Deep tunnelling of CF₃ in trifluoromethyl formate

The CF₃ group of trifluoromethyl formate (SMILES O=COC(F)(F)F), with the dihedral O–C–O–C near 5°, turns about its C–O bond. In cm⁻¹, on 2π-periodic functions,

H = −0.544 d²/dφ² + V, V = 1420(1 − cos 3φ)/2 + 7(1 − cos 6φ)/2.

V was fitted to MP2/def2-TZVP energies along a relaxed scan, and F = 0.544 comes from the reduced moment of inertia; the rounded numbers define H.

The ground state, of energy E₀, has period 2π/3. The lowest level whose state gains a phase exp(2πi/3) over that angle lies higher by δ. Bound δ without subtracting two energies. All claims are about this model, not about experiment.

Bounds on E₀, δ and the integrals M and R are rounded outwards (lower ones down, upper ones up), but the tabulated q± and ψ± to the nearest. Ratios, percentages and bounds on δ come from the printed numbers.

Put θ = 3φ, let ψ be the ground state, and write M = ∫ψ² dθ and R = ∫ψ⁻² dθ over one period. Write the other state as fψ, with f(θ + 2π) = exp(2πi/3)f(θ). Then δ = min 4.896∫ψ²|f′|²/∫ψ²|f|². Over any period f changes by √3|f|, so by Cauchy–Schwarz 3|f|² ≤ R∫ψ²|f′|², and δ ≥ 14.688/(MR). Since 4·7 < 1420, V rises all the way from θ = 0 to π, and ψ falls. Now try f = 1 + (exp(2πi/3) − 1)t, with t(θ) = R⁻¹∫₀^θ ψ⁻². It has |f|² = 1 − 3t(1 − t), and ψ²t ≤ θ/R up to π, so ∫ψ²|f|² ≥ M − 3π²/R and δ ≤ 14.688/(MR − 3π²).

A rough E₀ is enough. With c = cos θ, exp(8.47c) has local energy 365.7566 − 668.5309c + 344.2434c² ≥ 41.17, which is Barta's lower bound. The state cos^34(θ/2) has ⟨c⟩ = 34/35 and energy 4.896·34²/268 + 1420/70 + 7·69/(35·36) ≈ 21.119 + 20.286 + 0.383. So 41.17 ≤ E₀ ≤ 41.79.

Start at the barrier top with ψ = 1, ψ′ = 0, and follow ψ″ = qψ, q = (V − E₀)/4.896, into the well. By Sturm's comparison a larger q makes ψ larger. On 4 steps of 45°, use q₊ = (max V − 41.17)/4.896 or q₋ = (min V − 41.79)/4.896, with values of ψ± at each step's end:

θ | V | q₋ | q₊ | ψ₋ | ψ₊
180° to 135° | 1420.0 to 1215.5 | 239.7 | 281.6 | 95600 | 265000
135° to 90° | 1215.5 to 717.0 | 137.9 | 239.9 | 1.12×10⁹ | 5.29×10¹⁰
90° to 45° | 717.0 to 211.5 | 34.65 | 138.0 | 1.71×10¹¹ | 6.24×10¹⁴
45° to 0° | 211.5 to 0.0 | −8.536 | 34.78 | held | 9.59×10¹⁶

The first entries are cosh(15.48π/4) and cosh(16.78π/4). ψ₋ is held constant from the step on which it would turn down, since the true ψ keeps rising. Integrating exactly, M ≤ 2∫ψ₊² ≤ 1.56×10³³ and R ≤ 2∫ψ₋⁻² ≤ 0.1292, which already proves δ ≥ 7.28×10⁻³² cm⁻¹. The table refines the steps, and its starred rows use 41.7734 ≤ E₀ ≤ 41.7736, from 23 plane waves and a Schur complement.

steps | M | R | δ | upper/lower | time
4 | [5.09×10²², 1.56×10³³] | [0.1191, 0.1292] | [7.28×10⁻³², 2.43×10⁻²¹] | 3.3×10¹⁰ | <1 ms
20 | [3.17×10²⁷, 3.88×10²⁹] | [0.11917, 0.11959] | [3.16×10⁻²⁸, 3.89×10⁻²⁶] | 120 | 2 ms
100 | [2.20×10²⁸, 5.95×10²⁸] | [0.119194, 0.119252] | [2.07×10⁻²⁷, 5.61×10⁻²⁷] | 2.7 | 9 ms
500 | [3.22×10²⁸, 4.07×10²⁸] | [0.119201, 0.119235] | [3.02×10⁻²⁷, 3.83×10⁻²⁷] | 1.27 | 40 ms
2500 | [3.48×10²⁸, 3.78×10²⁸] | [0.119203, 0.119232] | [3.25×10⁻²⁷, 3.55×10⁻²⁷] | 1.092 | 200 ms
2500* | [3.48×10²⁸, 3.63×10²⁸] | [0.1192300, 0.1192313] | [3.39×10⁻²⁷, 3.54×10⁻²⁷] | 1.044 | 200 ms
20000* | [3.547×10²⁸, 3.565×10²⁸] | [0.11923057, 0.11923073] | [3.455×10⁻²⁷, 3.474×10⁻²⁷] | 1.0055 | 1.5 s

At 2500 steps the rough E₀ accounts for 51% of ln(upper/lower). In the end E₀ is known to 0.0002 cm⁻¹ and δ to 1.9×10⁻²⁹, or 0.55% of itself; subtraction would need both levels to 31 digits (uncertified, it gives 3.4645×10⁻²⁷). Half a tunnelling period of the CF₃ group in trifluoromethyl formate is about 4.8×10¹⁵ s. Mathieu's deep-well formula 29.376·√(2/π)·s^(3/4)·exp(−4√s), with s = 1420/4.896 ≈ 290.033 and the term 7(1 − cos 6φ)/2 ignored, gives 4.29×10⁻²⁷, or 1.24 times the lower bound.

Gaps and ratios use the printed bounds unless stated. Intermediate decimals and uncertified values are each rounded from full precision. The final bounds are the row with 20000 steps, and the worked staircase is the first row.